A quantum dot of 21 unit cubes in two layers

Layer 1:
· · A B C ·
D E F G H I
J K · · · ·

Layer 2:
· L M N O ·
· P Q R S T
· U · · · ·

Layers are stacked along z, with x to the right and y up the page. Bound the lowest eigenvalue λ of the continuum −∇² in the union of A to U, with ψ = 0 on its surface. Then bound the probabilities of some well-occupied cubes.

Bounds, including those on probabilities, are rounded outwards (lower ones down, upper ones up). Gaps and the probabilities' ranges come from the printed bounds.

Enlarging the dot lowers λ, so the enclosing 6×3×2 box gives λ ≥ π²(1/36 + 1/9 + 1/4) ≥ 3.838. The ball of the same volume 21, with a radius just under 1.7115, lies lower too (Faber–Krahn), so λ ≥ π²/1.7115² ≥ 3.369. Along a wall-to-wall chord of length ℓ, the kinetic energy is at least π²/ℓ² per unit probability. Summed over the axis-parallel chords through a point, 1/ℓ² is 1/25 + 1/9 + 1/4 = 361/900 in P; 1/36 + 1/4 + 1/4 = 19/36 in E, F, G and H; 1/25 + 1/4 + 1/4 = 27/50 in Q, R and S; 1/16 + 1/4 + 1/4 = 9/16 in M, N and O; 1/9 + 1/4 + 1/4 = 11/18 in A, B and C; 1/4 + 1/4 + 1/4 = 3/4 in K; and no less in D, I, J, L, T and U. So λ ≥ 361π²/900 ≥ 3.958.

A plane section, which costs at least its own lowest level (certified separately), can replace two of the chords. Each cube then pays for its section and for the chord normal to it.

normal | sections and their lower bounds | a cheapest cube | λ ≥
x | EKLPU 4.69; AFMQ, BGNR, CHOS 4.93; DJ, IT 12.33 | E: 4.69 + π²/36 | 4.96
y | DEFGHIPQRST 2.84; ABCLMNO 3.49; JKU 9.58 | P: 2.84 + π²/9 | 3.93
z | LMNOPQRSTU 3.01; ABCDEFGHIJK 3.42 | M: 3.01 + π²/4 | 5.47

The inscribed 3×2×2 box ABCFGHMNOQRS gives λ ≤ 11π²/18 ≤ 6.032. A better trial state mixes the normalized ground states of three boxes, each extended by zero: u₁ on ABCFGHMNOQRS (3×2×2, level 6.032), u₂ on EFGHIPQRST (5×1×2, level 12.74) and u₃ on LMNOPQRS (4×2×1, level 12.96). Where they overlap, (∫uᵢuⱼ, ∫∇uᵢ·∇uⱼ) is (0.543, 2.90) for u₁u₂; (0.534, 2.97) for u₁u₃; (0.334, 1.79) for u₂u₃. These are rounded to the safe side, and ψ = 50u₁ + 3u₂ + 2u₃ has ∫ψ² ≥ 2786.708 and ∫|∇ψ|² ≤ 16731.98, so λ ≤ 6.005.

Hersch's method gives each shared face its own number p, and adds p∫ψ² over that face to the energy on one side and −p∫ψ² on the other, which changes nothing in total. Each cube then separates into intervals with these Robin coefficients at their ends (∞ at walls), and λ is at least the lowest cube's level. The table gives each interval's two coefficients and its ground state, with rounded constants and coordinates measured within the cube, and adds up the exact levels, each rounded down.

cube | x ends: ground state | y | z | level ≥
A | (∞, −0.25): sin(1.39x) | (−0.31, ∞): sin(1.34(1−y)) | (∞, −0.24): sin(1.40z) | 1.94 + 1.80 + 1.96 = 5.70
B | (0.25, 0.53): cos(0.847x − 0.29) | (0.02, ∞): sin(1.58(1−y)) | (∞, 0.01): sin(1.58z) | 0.71 + 2.50 + 2.48 = 5.69
C | (−0.53, ∞): sin(1.13(1−x)) | (−0.23, ∞): sin(1.41(1−y)) | (∞, 0): sin(πz/2) | 1.28 + 1.98 + 2.46 = 5.72
D | (∞, −2.52): sinh(2.49x) | (−0.21, ∞): sin(1.42(1−y)) | (∞, ∞): sin(πz) | −6.18 + 2.02 + 9.86 = 5.70
E | (2.52, −1.24): sinh(1.15x + 0.49) | (2.05, ∞): sin(2.30(1−y)) | (∞, −0.33): sin(1.33z) | −1.33 + 5.28 + 1.76 = 5.71
F | (1.24, −0.33): sin(0.618x + 0.46) | (∞, 0.31): sin(1.75y) | (∞, −0.09): sin(1.51z) | 0.38 + 3.05 + 2.28 = 5.71
G | (0.33, 0.56): cos(0.904x − 0.35) | (∞, −0.02): sin(1.56y) | (∞, 0): sin(πz/2) | 0.81 + 2.42 + 2.46 = 5.69
H | (−0.56, 2.6): sin(0.587(1−x) + 0.22) | (∞, 0.23): sin(1.70y) | (∞, 0): sin(πz/2) | 0.34 + 2.90 + 2.46 = 5.70
I | (−2.6, ∞): sinh(2.57(1−x)) | (∞, ∞): sin(πy) | (∞, 0): sin(πz/2) | −6.61 + 9.86 + 2.46 = 5.71
J | (∞, −2.67): sinh(2.64x) | (∞, 0.21): sin(1.69y) | (∞, ∞): sin(πz) | −6.99 + 2.87 + 9.86 = 5.74
K | (2.67, ∞): sin(2.41(1−x)) | (∞, −2.05): sinh(1.97y) | (∞, 0.78): sin(1.95z) | 5.79 − 3.89 + 3.80 = 5.70
L | (∞, −2.11): sinh(2.04x) | (−0.99, ∞): sin(0.173(1−y)) | (∞, ∞): sin(πz) | −4.17 + 0.02 + 9.86 = 5.71
M | (2.11, −0.31): sin(0.838x + 0.38) | (−0.18, ∞): sin(1.45(1−y)) | (0.24, ∞): sin(1.71(1−z)) | 0.70 + 2.09 + 2.92 = 5.71
N | (0.31, 0.54): cos(0.885x − 0.34) | (0.01, ∞): sin(1.58(1−y)) | (−0.01, ∞): sin(1.56(1−z)) | 0.78 + 2.48 + 2.44 = 5.70
O | (−0.54, ∞): sin(1.12(1−x)) | (−0.23, ∞): sin(1.41(1−y)) | (0, ∞): cos(πz/2) | 1.25 + 1.98 + 2.46 = 5.69
P | (∞, −0.91): sin(0.515x) | (2.24, 0.99): cos(1.54y − 0.97) | (0.33, ∞): sin(1.76(1−z)) | 0.26 + 2.37 + 3.08 = 5.71
Q | (0.91, −0.31): sin(0.514x + 0.51) | (∞, 0.18): sin(1.68y) | (0.09, ∞): sin(1.63(1−z)) | 0.26 + 2.81 + 2.64 = 5.71
R | (0.31, 0.56): cos(0.894x − 0.33) | (∞, −0.01): sin(1.56y) | (0, ∞): cos(πz/2) | 0.79 + 2.44 + 2.46 = 5.69
S | (−0.56, 2.6): sin(0.587(1−x) + 0.22) | (∞, 0.23): sin(1.70y) | (0, ∞): cos(πz/2) | 0.34 + 2.90 + 2.46 = 5.70
T | (−2.6, ∞): sinh(2.57(1−x)) | (∞, ∞): sin(πy) | (0, ∞): cos(πz/2) | −6.61 + 9.86 + 2.46 = 5.71
U | (∞, ∞): sin(πx) | (∞, −2.24): sinh(2.18y) | (−0.78, ∞): sin(0.795(1−z)) | 9.86 − 4.77 + 0.63 = 5.72

Hence λ ≥ 5.69, set by B, G, O and R, which beats the planes' 5.47. Subdividing tightens this. Each row below uses the optimal p on its grid for the lower bound, and Rayleigh–Ritz with piecewise triquadratic functions for the upper one. Graded parts grow as 1:3:5 from both ends.

parts per side | numbers p | functions | lower | upper | gap/upper | time
1 | 34 | 73 | 5.71 | 5.91 | 3.4% | 9 ms
2 equal | 388 | 923 | 5.771 | 5.850 | 1.4% | 50 ms
4 equal | 3568 | 8983 | 5.804 | 5.840 | 0.62% | 0.8 s
4 graded | 3568 | 8983 | 5.813 | 5.838 | 0.43% | 0.7 s
6 graded | 12564 | 32243 | 5.823 | 5.837 | 0.24% | 11 s

Add a potential ±v where the ground state has probability P. As a trial state it gives λ(±v) ≤ λ ± vP, so with λ ≤ 5.837, Hersch's lower bounds on λ(+v) and λ(−v) confine P.

place | v | λ(+v) ≥ | λ(−v) ≥ | proved range of P | best trial state
R | 2 | 6.059 | 5.502 | 11.1% to 16.8% | 14.0%
G | 2 | 6.057 | 5.504 | 11.0% to 16.7% | 13.9%
N | 2 | 6.054 | 5.506 | 10.8% to 16.6% | 13.7%